Bounds on the spin states of ions of spin 1 and 3/2 joined by a ligand at 105°

The cluster has seven orbitals and nine electrons, with model parameters in eV:
- ion A: orbitals d₁ and d₂ at ε = −1.4; U = 4, J = 0.8
- ligand L: orbitals x and y at ε = −6; U = 4, J = 1.2
- ion B: orbitals d₁, d₂ and d₃ at ε = −3.8; U = 4, J = 0.8
Each atom has Σ εᵢnᵢ + U Σ nᵢ↑nᵢ↓, plus Kanamori's (U − 5J/2)nᵢnⱼ − 2J Sᵢ·Sⱼ + J(c†ᵢ↑c†ᵢ↓cⱼ↓cⱼ↑ + h.c.) for each pair of its orbitals. The hopping −t Σσ (c†ᵢσ cⱼσ + h.c.) has t = 0.95 for A(d₁)–L(x); t = −0.95 for B(d₁)–L(x); t = 0.73 for A(d₁)–L(y) and B(d₁)–L(y); t = 0.1 for A(d₁)–B(d₁).

E(S) is this finite model's lowest energy with total spin S, measured from −19.8 eV, the rounded minimum without hopping. Which spin is lowest, and how much of the Hilbert space does a proof need?

Bounds are rounded outwards (lower ones down, upper ones up, after a tiny safety margin that can shift even round values). Unless stated otherwise, differences and percentages come from the printed numbers.

Write n(s) for an atom with n electrons and spin s. The atomic multiplets used below are
- A: 1(1/2) at −1.4; 2(1) at −1.2; 2(0) at 0.4; 3(1/2) at 3.8
- L: 2(1) at −11.6; 2(0) at −9.2 and −6.8; 3(1/2) at −12; 4(0) at −12
- B: 2(1) at −6; 3(3/2) at −6.6; 3(1/2) at −4.2; 4(1) at −1.6; 4(0) at 0

Sort the states of spin S into classes by the multiplet on each atom. If a state's parts have lengths xₖ, then ⟨H⟩ ≥ Σ fₖxₖ² − 2Σ τₖₗxₖxₗ, where fₖ is class k's atomic energy and τₖₗ, for l < k, is the norm of the hopping between two classes. So this comparison matrix's lowest eigenvalue bounds E(S) from below. H also conserves the parity of the electron count in each of {A(d₁), L(x), L(y), B(d₁)}, A(d₂), B(d₂) and B(d₃), so each parity sector can have its own matrix, and E(S) is at least the least of their bounds. Numerically a lowest state lies in (even, odd, odd, odd) for S = 1/2, 3/2 and 5/2. There the matrix has 19 classes for S = 1/2, 14 classes for S = 3/2 and four classes for S = 5/2, of which the table lists the main ones.

class | A L B | f | τ to earlier rows, S = 1/2 | τ to earlier rows, S = 3/2 | τ to earlier rows, S = 5/2 | x² at the bound, S = 1/2 | true weight
1 | 2(1) 4(0) 3(3/2) | 0 | – | – | – | 0.820 | 0.901
2 | 2(0) 4(0) 3(3/2) | 1.6 | no such state | – | no such state | – | –
3 | 2(1) 4(0) 3(1/2) | 2.4 | – | – | no such state | 0.021 | <10⁻⁵
4 | 2(0) 4(0) 3(1/2) | 4 | – | no such state | no such state | 0.0008 | <10⁻⁵
5 | 1(1/2) 4(0) 4(1) | 4.8 | 0.115 to 1, 0.0408 to 3, 0.0707 to 4 | 0.0913 to 1, 0.0707 to 2, 0.0817 to 3 | no such state | 0.010 | 0.002
6 | 2(1) 3(1/2) 4(1) | 5 | 1.20 to 1, 1.20 to 3, 1.47 to 5 | 1.20 to 1, 1.20 to 3, 1.47 to 5 | 1.20 to 1 | 0.076 | 0.047
7 | 3(1/2) 3(1/2) 3(3/2) | 5 | 1.20 to 1, 0.0577 to 6 | 1.20 to 1, 1.20 to 2, 0.100 to 6 | 1.20 to 1, 0.100 to 6 | 0.054 | 0.047
8 | 3(1/2) 4(0) 2(1) | 5.6 | 0.115 to 1, 0.0408 to 3, 0.0707 to 4, 1.38 to 7 | 0.0913 to 1, 0.0707 to 2, 0.0817 to 3, 1.38 to 7 | no such state | 0.006 | 0.001
9 | 2(0) 3(1/2) 4(1) | 6.6 | 1.20 to 4, 0.847 to 5, 0.0817 to 7 | 1.20 to 2, 0.847 to 5, 0.0817 to 7 | no such state | 0.001 | 0.00008
10 | 2(1) 3(1/2) 4(0) | 6.6 | 1.20 to 3 | 1.20 to 3 | no such state | 0.0008 | <10⁻⁵
11 | 3(1/2) 3(1/2) 3(1/2) | 7.4 | 1.20 to 3, 1.20 to 4, 0.100 to 6, 0.978 to 8, 0.0577 to 9, 0.100 to 10 | 1.20 to 3, 0.0817 to 6, 0.978 to 8, 0.0577 to 9, 0.100 to 10 | no such state | 0.004 | 0.00007
12 | 3(1/2) 2(1) 4(1) | 10.4 | 1.20 to 6, 0.692 to 7, 1.04 to 9, 1.20 to 11 | 1.20 to 6, 1.20 to 7, 1.04 to 9, 0.978 to 11 | 1.20 to 6, 1.20 to 7 | 0.003 | 0.0007
13 | 3(1/2) 2(0) 4(1) | 12.8 | 1.04 to 6, 0.978 to 7, 0.599 to 9, 0.692 to 11 | 1.04 to 6, 0.978 to 7, 0.599 to 9, 0.692 to 11 | no such state | 0.002 | 0.001
14 | 3(1/2) 2(0) 4(1) | 15.2 | 1.04 to 6, 0.978 to 7, 0.599 to 9, 0.692 to 11 | 1.04 to 6, 0.978 to 7, 0.599 to 9, 0.692 to 11 | no such state | 0.001 | 0.00008
the rest | … | … | … | … | … | 0.0005 | <0.0001

With their entries unrounded, the whole matrices' lowest eigenvalues are at least −0.6955, −0.7609 and −0.5531. Next, keep all states below a cut in f. Alone they give an upper bound. Keeping their coupling to the rest, whose own block is replaced by floors from its comparison matrix, gives a lower bound. For S = 1/2 the cuts keep 1, 6, 58, 209 and 350 of 490 states. The last row is a verified diagonalization, and the others took 2.2 s in all.

method | E(1/2) | E(3/2) | E(5/2)
classes by charge alone | ≥ −1.2434 | ≥ −1.2403 | ≥ −0.5647
classes by multiplet | ≥ −0.8100 | ≥ −0.9119 | ≥ −0.5647
classes by multiplet and parity | ≥ −0.6955 | ≥ −0.7609 | ≥ −0.5531
cut at 1 eV | [−0.696, 0.001] | [−0.761, 0.001] | [−0.554, 0.001]
cut at 3 eV | [−0.696, 0.001] | [−0.761, 0.001] | [−0.554, 0.001]
cut at 6 eV | [−0.5958, −0.5338] | [−0.5714, −0.5279] | [−0.5401, −0.5180]
cut at 10 eV | [−0.5563, −0.5345] | [−0.5503, −0.5284] | [−0.5401, −0.5180]
cut at 16 eV | [−0.5563, −0.5562] | [−0.5503, −0.5502] | [−0.5401, −0.5400]
all states | [−0.55622, −0.55621] | [−0.55022, −0.55021] | [−0.54004, −0.54003]

For S = 1/2 the multiplet bound in the sector shown misses the last row's upper end by 0.13929 eV, or 25% of |E(1/2)|, which measures the gain from hopping. Making the true state's couplings between classes all negative accounts for <0.1% of the unrounded slack; that part is interference around loops of classes. The ground state is a doublet, and the quartet is 5.99 to 6.01 meV higher. Given its upper bound, the rows down to the cut at 10 eV already exclude the other spins shown. Comparing the bounds by multiplet and parity with each other would wrongly favour S = 3/2. Successive intervals from S = 1/2 are in the ratio 1 : 1.70, where a Heisenberg coupling gives 1 : 5/3 and pure double exchange gives equal ones.

With every hopping scaled, the bound by multiplet and parity and a numerical eigenvector give these brackets.

factor | E(1/2) | E(3/2) | E(5/2) | width/|E(1/2)|
0.25 | [−0.03706, −0.03620] | [−0.0372, −0.0360] | [−0.03594, −0.03569] | 2.4%
0.5 | [−0.154, −0.143] | [−0.158, −0.142] | [−0.1429, −0.1410] | 7.7%
1.5 | [−1.828, −1.189] | [−1.990, −1.173] | [−1.181, −1.143] | 54%
2 | [−3.561, −1.992] | [−3.672, −1.959] | [−1.967, −1.897] | 79%